Sum-rule bounds on the π polarizability of 4-thiouracil

4-Thiouracil, C₄H₄N₂OS, is the planar ring NH–C(O)–NH–C(S)–CH–CH, numbered 1 to 6 in that order, with O7 on C2 and S8 on C4. The ring atoms lie on a circle in the yz plane, with z pointing from its centre to N1 and numbers increasing from +z towards +y, and outside bonds are radial. It has N1–C2 = 1.39, C2–N3 = 1.39, N3–C4 = 1.38, C4–C5 = 1.45, C5–C6 = 1.36, C6–N1 = 1.37, C2–O7 = 1.22, C4–S8 = 1.66, N–H = 1.01 and C–H = 1.09 Å. Ĥ is the Coulomb Hamiltonian of 10 π electrons (56 more are frozen) in 8 orbitals: π₁² π₂² π₃² π₄² π₅² of Hartree–Fock (RHF) in cc-pVDZ, and the 3 virtual π combinations closest to the STO-3G space. Its rounded integrals define a finite-basis problem, not the continuum one. Energies are in Eh, with totals counted from E(RHF) = −735.142 Eh. The Fock levels are π₁ −0.666 (28% on C2), π₂ −0.538 (37% each on N1 and N3), π₃ −0.516 (40% on O7), π₄ −0.391, π₅ −0.322 (58% on S8), π₆ 0.137 (35% on C4), π₇ 0.228 (44% on C2) and π₈ 0.359 (23% on C5). Percentages are uncertified weights of orbitals on atoms and, below, of vectors in excitations i → a of the RHF determinant (only the largest are listed).

ψ is the lowest of 1176 ¹A′ states (in Cs). An excited state n, at ω above it, has strength s = |⟨n|Z|ψ⟩|², where Z sums the electrons' coordinates. Bound α_zz = 2Σs/ω, and likewise α_yy, in atomic units, from the sums m_k = Σsωᵏ, which are expectation values in ψ, and a sharp floor under ω. Bounds are rounded outwards. Widths are taken from the printed bounds; other table entries, intermediate steps and diagnostics use unrounded values.

Z takes ψ into 1175 excited ¹A′ states, as 65% π₅ → π₆, 14% π₄ → π₇ and 5.1% π₂ → π₇. The lowest (79% π₅ → π₆) has ω ≥ Δ = 0.250. Both ψ and Δ come from an untimed diagonalization, and are then verified. The sums are m₀ = 8.79288, m₁ = 2.77695, m₂ = 0.992271 and m₃ = 0.417841. Putting every ω at Δ gives Unsöld's α_zz ≤ 2m₀/Δ = 17.586/0.250 ≈ 70.4. The mean is a₁ = m₁/m₀ = 0.31582, so by convexity α_zz ≥ 17.586/0.31582 ≈ 55.6. With the variance b₁² = m₂/m₀ − a₁² ≈ 0.013108, the worst case is a 2×2 matrix with elements a₁, b₁ and a* that has one level at Δ. That needs a* = 0.250 + 0.013108/(0.31582 − 0.250) ≈ 0.449, so α_zz ≤ 17.586/(0.31582 − 0.013108/0.4492) ≈ 61.4. From m₃ the true element is a₂ ≈ 0.5905, and 17.586/(0.31582 − 0.013108/0.5905) ≈ 59.89 is a lower bound again. In general the sums through m_2k fix k Lanczos steps, and α_zz = 2m₀/(a₁ − b₁²/(a₂ − b₂²/…)). As the derivatives of 1/ω alternate in sign, this is too low when cut off after a_k (Gauss), and too high when closed by the a* that puts a pole at Δ (Radau):
k | a_k | b_k | a* | α_zz ≥ | ≤ | width/middle
1 | 0.3158 | 0.1145 | 0.4492 | 55.6 | 61.4 | 9.9%
2 | 0.5905 | 0.2645 | 0.7449 | 59.89 | 60.77 | 1.5%
3 | 1.033 | 0.3751 | 0.7385 | 60.48 | 60.65 | 0.28%
4 | 1.094 | 0.4559 | 0.8351 | 60.583 | 60.619 | 0.059%
5 | 1.278 | 0.5785 | 1.005 | 60.6037 | 60.6133 | 0.016%

The 5 steps take 9 ms. At k = 2, Gauss puts the rounded strengths 7.774 at 0.274 and 1.019 at 0.632, and Radau 6.171 at 0.250, 2.515 at 0.450 and 0.107 at 0.951. The uncertified spectrum's main lines are 5.75 at 0.251 (79% π₅ → π₆), 0.665 at 0.316 (62% π₅ → π₇) and 0.689 at 0.374 (58% π₄ → π₇). Radau's pole at Δ gives 81% of its bound, and the real level 76% of α_zz. The upper side has 17% of the unrounded slack. The oscillator strengths sum to 2m₁ = 5.55, against 10 active electrons.

Y takes ψ into 1175 excited ¹A′ states, as 43% π₄ → π₇, 20% π₂ → π₆ and 7.1% π₃ → π₇. The lowest (79% π₅ → π₆) has ω ≥ Δ = 0.250. Here m₀ = 4.143, so α_yy ≤ 8.286/0.250 ≈ 33.2, and then:
k | a_k | b_k | a* | α_yy ≥ | ≤ | width/middle
1 | 0.4168 | 0.08642 | 0.2948 | 19.8 | 21.2 | 6.8%
2 | 0.8126 | 0.3744 | 0.5207 | 20.32 | 20.56 | 1.2%
3 | 0.9502 | 0.3805 | 0.5872 | 20.428 | 20.477 | 0.24%

By each table's last row, the difference α_zz − α_yy lies in [40.1267, 40.1853], and its sign is settled at k = 1. At a frequency ν < 0.250, 2/ω becomes 1/(ω − ν) + 1/(ω + ν). At k = 5, the ν² coefficient of α_zz lies in [828.6, 830.9], and α_zz(ν) in:
ν | k = 1 | k = 2 | k = 5
0.075 | [59.0, 66.8] | [64.5, 66.0] | [65.691, 65.719]
0.15 | [71.9, 91.9] | [84.2, 90.0] | [88.77, 89.04]
0.23 | [118, 355] | [194, 337] | [293, 322]